Testing eight moments of two boson modes

The a are boson annihilation operators. Does any state have these means?
  (a) ⟨a₁a₂⟩ = −0.2, ⟨a₁a₂²⟩ = 0, ⟨a₁†a₁⟩ = 0.45, ⟨a₂†a₂⟩ = 1.05, ⟨a₂†a₂²⟩ = −0.2, ⟨a₂†²a₂²⟩ = 0.8, ⟨a₂†a₁a₂²⟩ = 0, ⟨a₁†a₂†a₁a₂⟩ = 0.2
  (b) ⟨a₁a₂⟩ = −0.12, ⟨a₁a₂²⟩ = 0, ⟨a₁†a₁⟩ = 0.68, ⟨a₂†a₂⟩ = 1.04, ⟨a₂†a₂²⟩ = 0.16, ⟨a₂†²a₂²⟩ = 0.64, ⟨a₂†a₁a₂²⟩ = 0, ⟨a₁†a₂†a₁a₂⟩ = 0.36
  (c) ⟨a₁a₂⟩ = −0.02, ⟨a₁a₂²⟩ = −1, ⟨a₁†a₁⟩ = 0.3, ⟨a₂†a₂⟩ = 0.66, ⟨a₂†a₂²⟩ = −0.54, ⟨a₂†²a₂²⟩ = 0.86, ⟨a₂†a₁a₂²⟩ = −0.1, ⟨a₁†a₂†a₁a₂⟩ = 0.24
  (d) ⟨a₁a₂⟩ = 0.32, ⟨a₁a₂²⟩ = −0.6, ⟨a₁†a₁⟩ = 1.06, ⟨a₂†a₂⟩ = 0.16, ⟨a₂†a₂²⟩ = 0.28, ⟨a₂†²a₂²⟩ = 1.06, ⟨a₂†a₁a₂²⟩ = −0.3, ⟨a₁†a₂†a₁a₂⟩ = 0.86

(a) For A = x₁·a₂ + x₂·a₁†a₂† + x₃·a₂†a₂ with real x, every state has ⟨A†A⟩ = xᵀMx ≥ 0. Here Mᵢⱼ is the real part of ⟨Oᵢ†Oⱼ⟩, for the operators O in A. The given means are real, so the adjoint of each operator has the same mean:
  M₁₁ = ⟨a₂†a₂⟩; M₁₂ = ⟨a₁a₂²⟩; M₁₃ = ⟨a₂†a₂²⟩
  M₂₂ = 1 + ⟨a₁†a₁⟩ + ⟨a₂†a₂⟩ + ⟨a₁†a₂†a₁a₂⟩; M₂₃ = ⟨a₁a₂⟩ + ⟨a₂†a₁a₂²⟩
  M₃₃ = ⟨a₂†a₂⟩ + ⟨a₂†²a₂²⟩
With the given numbers, M = [[1.05, 0, −0.2], [0, 2.7, −0.2], [−0.2, −0.2, 1.85]]. No principal 2 × 2 minor is negative. Completing squares,
  20xᵀMx = (1/21)(21x₁ − 4x₃)² + (2/27)(27x₂ − 2x₃)² + (6793/189)x₃².

No square has a negative coefficient, which proves nothing by itself. But the means are those of (−2 − a₁† − a₂† + 2a₁†a₂† − a₁†² + 2a₂†²)|0⟩, of squared norm 20.

(b) With the given numbers, M = [[1.04, 0, 0.16], [0, 3.08, −0.12], [0.16, −0.12, 1.68]]. Completing squares,
  25xᵀMx = (2/13)(13x₁ + 2x₃)² + (1/77)(77x₂ − 3x₃)² + (41309/1001)x₃².

The means pass, and are those of (−1 − 2a₁† + a₂† + 3a₁†a₂† + a₁†² + 2a₂†²)|0⟩, of squared norm 25.

(c) With the given numbers, M = [[0.66, −1, −0.54], [−1, 2.2, −0.12], [−0.54, −0.12, 1.52]]. Completing squares,
  50xᵀMx = (1/33)(33x₁ − 50x₂ − 27x₃)² + (2/18645)(565x₂ − 774x₃)² − (5849/565)x₃².

The squared forms are independent, so a negative coefficient makes xᵀMx negative for some x, and no state has these means. For example, A = 2a₂ + a₁†a₂† + a₂†a₂ demands 1 + 2⟨a₁a₂⟩ + ⟨a₁†a₁⟩ + 6⟨a₂†a₂⟩ + 4⟨a₁a₂²⟩ + 4⟨a₂†a₂²⟩ + 2⟨a₂†a₁a₂²⟩ + ⟨a₁†a₂†a₁a₂⟩ + ⟨a₂†²a₂²⟩ ≥ 0, but 1 + 2·(−0.02) + 0.3 + 6·0.66 + 4·(−1) + 4·(−0.54) + 2·(−0.1) + 0.24 + 0.86 = −0.04.

(d) With the given numbers, M = [[0.16, −0.6, 0.28], [−0.6, 3.08, 0.02], [0.28, 0.02, 1.22]]. Completing squares,
  50xᵀMx = (1/2)(4x₁ − 15x₂ + 7x₃)² + (1/146)(107x₂ + 73x₃)² − (2695/73)x₂².

No state has these means: A = 4a₂ + a₁†a₂† − a₂†a₂ demands 1 − 2⟨a₁a₂⟩ + ⟨a₁†a₁⟩ + 18⟨a₂†a₂⟩ + 8⟨a₁a₂²⟩ − 8⟨a₂†a₂²⟩ − 2⟨a₂†a₁a₂²⟩ + ⟨a₁†a₂†a₁a₂⟩ + ⟨a₂†²a₂²⟩ ≥ 0, but 1 − 2·0.32 + 1.06 + 18·0.16 + 8·(−0.6) − 8·0.28 − 2·(−0.3) + 0.86 + 1.06 = −0.22.